O(4) quantum rotors on the plane of coupled ladders

Each site of the infinite plane of coupled ladders (a square lattice whose horizontal bonds are, column by column, rungs and links) has a unit vector n with 4 components, whose squared angular momentum L² has levels l(l + 2). A site has 2 leg bonds, 1 rung bond and 1 link bond.
H = ½ Σ L_i² − 6 Σ_leg n_i·n_j − 12 Σ_rung n_i·n_j − 3 Σ_link n_i·n_j.
Bound the ground-state energy per site, e.

Bounds are rounded outwards (lower ones down, upper ones up). Gaps come from the printed bounds.

Write the coupling as −(27/2)n·γn, where the matrix γ has 2/9 on leg bonds, 4/9 on rung bonds and 1/9 on link bonds. Then −1 ≤ γ ≤ 1, and dropping L² gives e ≥ −27/2. Next give each bond the share |γ_ij| of its ends' kinetic energy. Its ground state is rotation invariant, and there it is |γ_ij| times the pendulum L² − 27 cos θ, with cos θ = n_i·n_j, which is tridiagonal on the zonal harmonics C_l, since cos θ C_l = ((l + 2)C_(l+1) + l C_(l−1))/(2l + 2). Its off-diagonal entries are negative, so putting any positive numbers in place of the C_l bounds it by the least ratio of a row's value to its C_l. Successive ratios C_l/C_(l−1) = 0.641, 0.483, 0.369, 0.288, 0.232, 0.232, 1, 1, … give at least −17.32. The shares add up to ½ per site, so e ≥ −8.660.

Completing a square gives L_i² ≥ div F_i − F_i² for any tangent field F_i. For a matrix B = b(γ), let F_i be the part of (Bn)_i tangent to the sphere, and s = n_i·(Bn)_i. Then L_i² ≥ 3(B_ii − s) + s² − (Bn)_i², and s² − 3s ≥ −9/4. What is left of H is a quadratic form in unit vectors, which its extreme eigenvalue bounds, so
e ≥ (3/2) tr b − 9/8 − ½ max(b² + 27γ),
with the trace taken per site and the maximum over −1 ≤ γ ≤ 1. Closed walks, with steps u = 2/9, v = 4/9 and w = 1/9, give tr γ² = 2u² + v² + w² = 25/81 and tr γ⁴ = 6u⁴ + 12u²v² + 12u²w² + v⁴ + 4v²w² + w⁴ = 137/729, while tr γ = tr γ³ = 0.
b = 4.11 − 3.28γ has tr b = 4.11 and b² + 27γ = 16.8921 + 0.0384γ + 10.7584γ² ≤ 27.689, so e ≥ −8.805.
b = 5.12 − 3.18γ − 1.48γ² has tr b ≈ 4.66321 and b² + 27γ = 26.2144 − 5.5632γ − 5.0428γ² + 9.4128γ³ + 2.1904γ⁴ ≤ 27.212, so e ≥ −7.737.
b = 5.2 − 2.6γ − 1.39γ² − 0.94γ³ has tr b ≈ 4.77099 and b² + 27γ = 27.04 − 0.04γ − 7.696γ² − 2.548γ³ + 6.8201γ⁴ + 2.6132γ⁵ + 0.8836γ⁶ ≤ 27.073, so e ≥ −7.506.
The spherical model's b = √(27 − 27γ) has tr b ≥ 4.9212 by Gauss quadrature, so e ≥ −7.244, which is the spin-wave energy less 9/8.

From above, independent rotors with |ψ|² = exp(κ cos θ) have ⟨cos θ⟩ = m(κ) = I₂(κ)/I₁(κ) and energy (3/8)κm − (27/2)m². At κ = 9.2, m = 0.84195 and e ≤ −6.665. If |ψ|² is the distribution of the directions of correlated Gaussian vectors, the bound is only −5.773.

The table collects the lower bounds, by the degree of b. Gaps to −6.665 are relative to the best trial state's |e|, 6.665.
method | e ≥ | gap | seconds
single bonds | −8.660 | 30% | –
degree 1 | −8.805 | 32% | 0.005
degree 2 | −7.737 | 16% | 0.008
degree 3 | −7.506 | 13% | 0.01
degree 5 | −7.343 | 10% | 0.02
degree 8 | −7.273 | 9.1% | 0.09
square root | −7.244 | 8.7% | 0.1
So −7.244 ≤ e ≤ −6.665. Second-order perturbation theory gives −(36 + 1/2 × 144 + 1/2 × 9)/12 ≈ −9.375, below the proved floor. Spin waves give −27/2 + 3/2 × 4.921 ≈ −6.12, above a trial state.

With N components, the coupling scaled as N(N − 1), and the better lower bound's gap relative to the size of the upper bound:
N | factor | e ≥ (bonds) | e ≥ (square root) | e ≤ | state | gap
2 | 1/6 | −1.534 | −1.371 | −1.249 | product | 9.8%
3 | 1/2 | −4.42 | −3.78 | −3.46 | product | 9.2%
5 | 5/3 | −14.28 | −11.80 | −10.86 | product | 8.7%
9 | 6 | −50.41 | −40.79 | −37.66 | product | 8.3%
16 | 20 | −166.39 | −133.07 | −126.28 | Gaussian | 5.4%
32 | 248/3 | −683.55 | −542.59 | −528.74 | Gaussian | 2.6%